Sturmian bounds for Be₂H₄¹¹⁺ as an evenly spaced chain

Nuclei 1–6, of charges 1, 4, 1, 1, 4, 1, are fixed on the z axis at 0, 0.5, 1, 1.5, 2 and 2.5. An electron in ℝ³, at distances r₁, …, r₆ from them, has H = −½Δ − 1/r₁ − 4/r₂ − 1/r₃ − 1/r₄ − 4/r₅ − 1/r₆ in atomic units. We enclose its ground energy E.

Bounds are rounded outwards (lower ones down, upper ones up), and the ratios Mv/v up for E's lower bound and down for its upper one. Gaps and percentages of −E come from the printed bounds.

The point group D∞h makes the sites within {1,6}, {2,5} and {3,4} equivalent. The table gives the distances Rᵢⱼ, the potential of the other charges Zⱼ, and ⟨H⟩ (rounded up) in each nucleus's own 1s orbital. Distances, overlaps and matrices are shown rounded, but used unrounded.
site | to 1 | to 2 | to 3 | to 4 | to 5 | to 6 | Σ Zⱼ/Rᵢⱼ | 1s energy
1 | 0 | 0.5 | 1 | 1.5 | 2 | 2.5 | 12.1 | −7.67
2 | 0.5 | 0 | 0.5 | 1 | 1.5 | 2 | 8.17 | −15.9
3 | 1 | 0.5 | 0 | 0.5 | 1 | 1.5 | 15.7 | −9.21
Site 2 gives E ≤ −15.9, and merging all 12 units of charge gives E ≥ −72.

In the inner product of −½Δ + k²/2, k/rᵢ = Σₙ Pᵢₙ/n, where Pᵢₙ projects on the n² Sturmians of shell n about site i (hydrogen orbitals, all with exponent k). So H ≥ −k²/2 exactly when K = Σ ZᵢPᵢₙ/n is at most k (Birman–Schwinger). Past shell N, replacing 1/n by 1/(N+1) raises K and gives a lower bound on E, while replacing it by 0 gives an upper bound. As Σₙ Pᵢₙ = 1, either leaves a finite matrix.

For N = 1, K ≤ 6 + ½Σ ZᵢPᵢ₁, and that sum's nonzero eigenvalues are those of Mᵢⱼ = S(Rᵢⱼ)Zⱼ, with the overlap S(R) = (1+kR)e^(−kR). For a positive v, the top one lies between the least and greatest (Mv)ᵢ/vᵢ (Collatz–Wielandt). At k = 8.1, S(0.5) = 0.088, S(1) = 0.0028 and the rest are under 0.0005. Here are M, with its columns summed over equivalent sites, and a v:
M | 1,6 | 2,5 | 3,4 | v | Mv/v
1 | 1.000 | 0.352 | 0.003 | 1 | 1.355
2 | 0.088 | 4.000 | 0.091 | 1 | 4.180
3 | 0.003 | 0.363 | 1.088 | 1 | 1.454
So K ≤ 6 + 4.180/2 ≤ 8.1, and E ≥ −32.805.
For the upper bound, K ≥ Σ ZᵢPᵢ₁. At k = 4.4, S(0.5) = 0.355, S(1) = 0.066, S(1.5) = 0.010, S(2) = 0.0015 and the rest are under 0.0005. Here are M, with its columns summed over equivalent sites, and a v:
M | 1,6 | 2,5 | 3,4 | v | Mv/v
1 | 1.000 | 1.424 | 0.077 | 4 | 5.031
2 | 0.356 | 4.041 | 0.421 | 11 | 4.400
3 | 0.077 | 1.683 | 1.355 | 6 | 4.492
So K reaches 4.400 ≥ 4.4, and E ≤ −9.68.

More shells, with k tuned, give these bounds in interval arithmetic. Only functions invariant under D∞h are needed, as the ground state is positive.
N | functions | tail 12/(N+1) | lower | upper | gap/(−E) | time
1 | 3 | 6 | −32.1 | −9.7 | 137% | 30 ms
2 | 9 | 4 | −23.0 | −11.5 | 70% | 20 ms
3 | 18 | 3 | −19.7 | −13.1 | 40% | 20 ms
4 | 30 | 12/5 | −18.1 | −14.1 | 24% | 30 ms
6 | 63 | 12/7 | −17.0 | −15.4 | 9.8% | 30 ms
8 | 108 | 4/3 | −16.61 | −15.96 | 4.0% | 50 ms
12 | 234 | 12/13 | −16.45 | −16.24 | 1.3% | 0.1 s
16 | 408 | 12/17 | −16.408 | −16.309 | 0.61% | 0.2 s
20 | 630 | 4/7 | −16.391 | −16.336 | 0.34% | 0.5 s
From N = 12 to 20 the gap falls like N^−2.6. The upper bound passes site 2's −15.9 by N = 8. An uncertified Ritz calculation in 330 Gaussians gives −16.370.

A cut only misprices the weight beyond it. Here, uncertified, are the N = 20 trial state's weights ⟨Pᵢₙ⟩ in percent, the Gaussians' ⟨1/rᵢ⟩ = −∂E/∂Zᵢ, and the same derivative of the N = 2 lower bound.
site | n=1 | 2 | 3 | 4 | 5 | n>5 | ⟨1/rᵢ⟩ | at N=2
1 | 4.1 | 16.3 | 19.2 | 8.6 | 4.4 | 47.4 | 1.13 | 2.31
2 | 42.0 | 7.6 | 4.3 | 6.3 | 10.2 | 29.6 | 2.29 | 4.23
3 | 14.1 | 21.8 | 26.3 | 11.7 | 13.4 | 12.7 | 1.70 | 2.33
So ⟨−½Δ⟩ ≈ −16.37 + 2×1.13 + 8×2.29 + 2×1.70 ≈ 7.6. Cutting only some sites from 20 shells to 2 drops the lower bound from −16.40 to −19.91 for {2,5} (21% of −E), −17.46 for {1,6} (6.5%) and −16.95 for {3,4} (3.4%).

Taking one nucleus away, with the others fixed, releases its repulsion less the rise in E:
removed | N | new E | repulsion lost | net energy released
1 | 16 | [−15.698, −15.617] | [12.066, 12.067] | [11.29, 11.43]
2 | 16 | [−13.396, −13.345] | [32.666, 32.667] | [29.62, 29.73]
3 | 16 | [−15.14, −15.02] | [15.666, 15.667] | [14.29, 14.48]
Losing nucleus 2 provably releases most among these.